Extinction rate of a population with threshold infection, pair reproduction and death by isolation

Each site of an infinite chain is empty (0) or holds a particle (1). Strings of adjacent sites change as follows:
1 → 0 at rate 1
100 → 110, 001 → 011 and 101 → 111 at rate 0.25 each
110 → 111 and 011 → 111 at rate 0.5 each
010 → 000 at rate 1
Bound the gap α above the empty state: the supremum of the rates at which the mean particle number decays exponentially from every finite start.

Bounds are rounded outwards (lower ones down, upper ones up). Percentages come from the printed bounds.

Let [w] count the occurrences of a pattern w, with * for any site, and let a prime denote the expected rate of change. Empty sites can be eliminated, as in [10] = [1] − [11]. Then
[1]′ = −1.5[1] + 2.5[11] − 0.25[1*1] − 1.75[111]
[11]′ = 0.5[1] − 1.5[11] − [111] + 0.5[1*11] + 0.5[11*1] − [1111]
[1*1]′ = 1.5[11] − 4[1*1] + 0.5[111] + 0.5[1**1] + 0.5[1*11] + 0.5[11*1] − 1.5[1111] + 0.5[1**11] − 0.5[1*111] + 0.5[11**1] − 0.5[111*1]
[111]′ = 1.5[11] + 0.25[1*1] − 4.75[111] + 0.5[1*11] + 0.5[11*1] − [1111] + [11*11] − [11111]

Lower bounds. These equations need not close. It is enough to find a combination F, at least a multiple of the particle number, with F′ ≤ −γF in every finite configuration; then α ≥ γ.
- F = [1] has F′ = −1.5[1] + 2.5[11] − 0.25[1*1] − 1.75[111]. On the configurations 1, 11, 101, 111, 1001, 1011, 1101, 1111, −F′/F is 1.50, 0.25, 1.63, 0.50, 1.50, 0.75, 0.75, 0.63. In general −F′ − 0.25F = 1.25[010] + 0.25[101] + 0.75[111] ≥ 0, so α ≥ 0.25.
- F = 4[1] + [11] has F′ = −5.5[1] + 8.5[11] − [1*1] − 8[111] + 0.5[1*11] + 0.5[11*1] − [1111]. On the configurations 1, 11, 101, 111, 1001, 1011, 1101, 1111, −F′/F is 1.38, 0.28, 1.50, 0.61, 1.38, 0.65, 0.65, 0.76. In general −F′ − 0.27F = 0.035[1] + 4.385[010] + 4.615[111] + 0.5[0101] + 0.5[1010] ≥ 0, so α ≥ 0.27.
- F = 14[1] + 20[11] − [1*1] − 12[111] = 13[1] + 8[11] + [001] + 13[011] has F′ = −11[1] − 14.5[11] − 2.5[1*1] + 12[111] − 0.5[1**1] + 3.5[1*11] + 3.5[11*1] − 6.5[1111] − 0.5[1**11] + 0.5[1*111] − 0.5[11**1] − 12[11*11] + 0.5[111*1] + 12[11111]. On the configurations 1, 11, 101, 111, 1001, 1011, 1101, 1111, −F′/F is 0.79, 0.76, 0.91, 0.76, 0.80, 0.77, 0.77, 0.76. In general −F′ − 0.76F = 0.01[1] + 0.35[010] + 0.26[101] + 0.03[111] + 0.5[1001] + 3[01010] + 0.5[10011] + 0.5[11001] + 10[11011] ≥ 0, so α ≥ 0.76.

Upper bounds. Ending the process once its particles span more than 3 sites only speeds the decay. The shapes 1, 11, 101, 111 then have the generator G = [[−2.5,0.5,0,0], [2,−3.5,0,1.5], [4,0,−4.75,0.25], [0,2,1,−4.5]]. The vector f = (17, 38, 22, 31) has −Gf = (23.5, 52.5, 28.75, 41.5) ≤ 1.39f, so α ≤ 1.39. Widths 2, 4, 6, 9, 12 with f optimized give 1.89, 1.09, 0.858, 0.787, 0.7767 (the last in 4 s).

An F with F′ ≥ −γF likewise gives α ≤ γ. Linear programs over the patterns up to each length, verified in integers, give:
length | α ≥ | α ≤ | seconds
1 | 0.250 | 1.75 | 0.2
2 | 0.277 | 1.41 | 0.2
3 | 0.766 | 0.873 | 0.2
4 | 0.7692 | 0.838 | 0.2
5 | 0.7745 | 0.801 | 0.4
6 | 0.7750 | 0.788 | 0.7
8 | 0.7751 | 0.7782 | 11

So 0.7751 ≤ α ≤ 0.7767, a width of 0.21% of the upper bound. Counts of single sites reach 32% of the upper bound.